Anisotropic Rabi model: second level of a sector

A doublet (σz = ±1, σ₊ = σ₋† = |↑⟩⟨↓|) couples to an untruncated oscillator a. In units of a's quantum,
H = a†a + 2.5σz + 0.8(aσ₊ + a†σ₋) + 1.5(a†σ₊ + aσ₋).
Enclose the second-lowest eigenvalue E among the states that H connects to |0,↓⟩ (no quanta).

Bounds are rounded outwards (lower ones down, upper ones up). Gaps and percentage errors come from the printed numbers.

aσ₊ annihilates |0,↓⟩, and a†σ₊ and a†σ₋ alternately generate |0,↓⟩, |1,↑⟩, |2,↓⟩, |3,↑⟩, |4,↓⟩, …. In this chain d(n) = ⟨n|H|n⟩ and β(n) = ⟨n−1|H|n⟩², counting sites from 0.
|2j,↓⟩: d(2j) = 2j − 2.5, β(2j) = 0.64(2j).
|2j+1,↑⟩: d(2j+1) = (2j+1) + 2.5 = 2j + 3.5, β(2j+1) = 2.25(2j+1).
Thus d = −2.5, 3.5, −0.5, 5.5, 1.5, 7.5, 3.5, 9.5, … and β = 0, 2.25, 1.28, 6.75, 2.56, 11.25, 3.84, 15.75, ….

For any weight q > 0, a link can lower the energy by at most qψ(n)² + (β/q)ψ(n−1)², by a completed square. So H ≥ diag R, with R(n) = d(n) − q(n) − β(n+1)/q(n+1) and q(0) = 0. For the tail, q(2j) = 0.4(2j) and q(2j+1) = 0.9(2j+1) give
R(2j) = 2j − 2.5 − 0.4(2j) − 2.5 = 1.2j − 5,
R(2j+1) = 2j + 3.5 − 0.9(2j+1) − 1.6 = 0.2j + 1.
Beyond site 8, R(n) ≥ R(10) = 1 ≥ x = −1.786, so there the pivots of H − x, eliminated inwards by p(n) = d(n) − x − β(n+1)/p(n+1), are at least q(n). From q(9) = 8.1, rounding down:
p(8): 7.286 − 20.25/8.1 → 4.786
p(7): 11.286 − 5.12/4.786 → 10.216
p(6): 5.286 − 15.75/10.216 → 3.744
p(5): 9.286 − 3.84/3.744 → 8.26
p(4): 3.286 − 11.25/8.26 → 1.924
p(3): 7.286 − 2.56/1.924 → 5.955
p(2): 1.286 − 6.75/5.955 → 0.152
p(1): 5.286 − 1.28/0.152 → −3.136
p(0): −0.714 + 2.25/3.136 → 0.003
With one negative pivot, Sylvester's law of inertia allows at most one level below x, so E ≥ −1.786.

Cutting the chain after site 8 can only raise each level (Ritz). At x = −1.784, rounding up:
p(8): 7.284 → 7.284
p(7): 11.284 − 5.12/7.284 → 10.582
p(6): 5.284 − 15.75/10.582 → 3.796
p(5): 9.284 − 3.84/3.796 → 8.273
p(4): 3.284 − 11.25/8.273 → 1.925
p(3): 7.284 − 2.56/1.925 → 5.955
p(2): 1.284 − 6.75/5.955 → 0.151
p(1): 5.284 − 1.28/0.151 → −3.192
p(0): −0.716 + 2.25/3.192 → −0.011
Two are negative, so E < −1.784.

Likewise, with more digits and enough sites to converge, for levels 1 to 3:
level | uncoupled | lower | upper
1 | −2.5 | −2.9046 | −2.9045
2 | −0.5 | −1.7853 | −1.7852
3 | 1.5 | −0.4333 | −0.4332
Levels 1 and 2 stay at least 1.11 apart.

Levels 1 to 3 have the mean spacing D ≈ 1.24. Each row is a separate certificate, whose pivots keep more digits than the worked ones.
last site kept | lower (pivots) | upper (chain cut there) | gap/D | time
1 | −3.80 (tail) | 3.86 | 6.2 | 3 ms
2 | −2.72 | −0.73 | 1.6 | 3 ms
4 | −2.00 | −1.71 | 0.23 | 4 ms
7 | −1.78575 | −1.78481 | 7.6e-4 | 4 ms
9 | −1.785299 | −1.785278 | 1.7e-5 | 4 ms
12 | −1.785288300 | −1.785288267 | 2.7e-8 | 4 ms
(tail): set by the least R further out.

The uncertified eigenvector's largest weights are 69.1% on |2,↓⟩, 13.1% on |3,↑⟩ and 9.1% on |4,↓⟩, with ⟨a†a⟩ ≈ 2.26 and ⟨σz⟩ ≈ −0.681. Second-order perturbation theory about site 2 gives −0.5 − 1.28/4 − 6.75/6 ≈ −1.945, which is too low by 13% of D.